A spin glass with unequal bonds on the Shastry–Sutherland lattice, repeating every 24 sites

The infinite Shastry–Sutherland lattice has sites (1,−2), (−2,−1), (2,1), (−1,2), repeated with periods (6,0) and (0,6), with metric R² = x² + y². Spins σ = ±1 have H = −Σ J σσ′, with bonds on the pairs at R² = 8 and those at 10. The couplings have periods (18,0) and (0,12). A cell's sites are a (1,−2), b (7,−2), c (13,−2), d (−2,−1), e (4,−1), f (10,−1), g (2,1), h (8,1), i (14,1), j (−1,2), k (5,2), l (11,2), m (1,4), n (7,4), o (13,4), p (−2,5), q (4,5), r (10,5), s (2,7), t (8,7), u (14,7), v (−1,8), w (5,8), x (11,8). Two letters name a bond, which may cross into the next cell. Unless listed, J = 1.

Sample 1: J = −1 on as, av, bf, ci, cu, cx, fx, gk, il, mp, mq, ms, ou, qs, ux; J = −2 on ad, be, bt, ek, fl, hl, nq; J = 2 on bh, jp, lo, qw, uv; J = −3 on bw, cd, eg, ij, kn, lr, sv; J = 3 on ae, ag, di, dv, nt, pu, pv, sw.
Sample 2: J = −1 on bt, ci, di, fx, ms, nr, qs, uv; J = −2 on av, bf, eg, pu, qw; J = 2 on ad, cf, hl, hn, op, rt, tw, ux; J = −3 on bh, fl, hk, lo, pv, sv; J = 3 on cx, gk, il, io, kq, sw.
Sample 3: J = −1 on as, bt, ci, dj, ew, gj, gm, hn, kn, kq, lo, mq, pu, pv, sw, tw; J = −2 on cu; J = 2 on ad, ae, cf, eg, fl, fx, ij, io, jm, qw, rx, ux; J = −3 on bf, hl, rt; J = 3 on bh, bw, lr, ms, nr, qs.
Sample 4: J = −1 on ad, bf, bh, ek, io, jm, kq, nq, qs, qw; J = −2 on cu, ou, tx; J = 2 on bw, eg, fh, fx, mp, pv, sv, sw; J = −3 on av, nt; J = 3 on ci, gj, ij, jp, kn, nr, or, uv.

Bound each sample's ground-state energy per cell, E₀, over all configurations of the infinite lattice.

Per cell, E = −S + 2W, where S is the sum of the strengths |J|, and W is that sum over the broken (positive) terms. A loop with a negative product of J is frustrated: it must break a bond. If such loops are weighted so that those through each term add to at most its strength, their total weight is at most W. Those tried here repeat no letter, and loops must close in the infinite lattice.

Sample 1 has S = 102. Its shortest candidates have 3 terms (aeg, asv, bfh, cux, dij, egk, hkn, ilo, jmp, lor, mqs, opu, qsw), and the best weights give W ≥ 13. Breaking as, bf, cu, dj, eg, hk, il, jm, op, or, qs in every cell would pay for these, but gives gjpm no break. Allowing up to 4, 5, 6, 7 terms (27, 51, 115, 243 candidates) gives 14, 16, 33/2, 17.
The certificate puts weight 3 on aeg; 1 on asv, cux, dij, ilo, jmp, lor, mqs, opu, bfxt, nqwt, btnqw, beknh, hkntrl, beknrlh. So E₀ ≥ −102 + 2·17 = −68.
Setting σ = +1 only on b, d, i, k, l, o, q, s, w, and reversing all spins with each step of (0,12), breaks as, bh, bt, dj, eg, hk, il, mp, op, or, qs, tw, ux, so W = 17 and E₀ = −68. The shortest loops proved 76% of W. A ground state can break terms with spare strength only at zero density, and here these are ad, bw, cd, cf, ci, di, dv, ew, fh, fl, gj, gk, gm, ij, jp, kq, pu, pv, rx, sv, sw, uv.

Sample 2 has S = 97. Its shortest candidates have 3 terms (adv, aeg, btw, cfx, dij, egk, fhl, hkn, ilo, lor, nrt, opu, puv), and the best weights give W ≥ 14. Breaking ae, bt, di, dv, ek, fh, fx, kn, lo, nr, ou, uv in every cell would pay for these, but gives bflh no break. Allowing up to 4, 5, 6 terms (25, 49, 107 candidates) gives 17, 18, 19.
The certificate puts weight 3 on ilo; 1 on aeg, adv, cfx, dij, egk, fhl, hkn, nrt, opu, puv, bflh, bewt, hkqn, mpvs, bfcxtw, jmqsvp. So E₀ ≥ −97 + 2·19 = −59.
Setting σ = −1 only on h, i, l, n, o, p, r, s, t, u, w, x, and reversing all spins with each step of (0,12), breaks bf, bt, dv, eg, fh, fx, ij, jp, kn, lo, mp, nq, nr, pu, so W = 19 and E₀ = −59. The shortest loops proved 74% of W. Strength is spare on ad, as, av, bh, cd, ci, cu, cx, fl, gj, gk, gm, hk, kq, lr, op, or, qw, rt, rx, sv, sw, ux.

Sample 3 has S = 91. Its shortest candidates have 3 terms (asv, bew, bfh, cdi, cux, dij, fhl, ilo, lor, mqs, nrt, opu, qsw, rtx), and the best weights give W ≥ 11. Breaking as, be, cx, di, fh, lo, mq, nt, op, sw, tx in every cell would pay for these, but gives cdvu no break. Allowing up to 4, 5, 6 terms (24, 50, 104 candidates) gives 13, 14, 15.
The certificate puts weight 1 on cux, dij, fhl, lor, mqs, nrt, opu, qsw, rtx, cdvu, cfli, mpvs, bhkew, bfxrt, aebwqs. So E₀ ≥ −91 + 2·15 = −61.
Setting σ = +1 only on a, b, d, e, g, h, i, k, o, v, w, and reversing all spins with each step of (18,0), breaks cu, di, ew, fh, il, mq, or, ou, qw, rt, sv, so W = 15 and E₀ = −61. The shortest loops proved 73% of W.

Sample 4 has S = 91. Its shortest candidates have 3 terms (asv, cux, egk, gjm, ilo, jmp, mqs, nrt, opu, rtx), and the best weights give W ≥ 8. Breaking as, cx, ek, il, jm, mq, op, rt in every cell would pay for these, but gives adjg no break. Allowing up to 4, 5, 6 terms (22, 42, 100 candidates) gives 11, 12, 13.
The certificate puts weight 1 on asv, cux, egk, jmp, mqs, nrt, adjg, cdvu, nqwt, opvu, aewsv, cflroi, ijpuol. So E₀ ≥ −91 + 2·13 = −65.
Setting σ = −1 only on a, c, f, h, i, k, l, n, o, r, u, x, and reversing all spins with each step of (18,0), breaks ae, ag, as, cu, gk, io, jm, ou, qs, qw, rt, so W = 13 and E₀ = −65. The shortest loops proved 62% of W.

All this took 0.4 s, with the cell's loops already listed.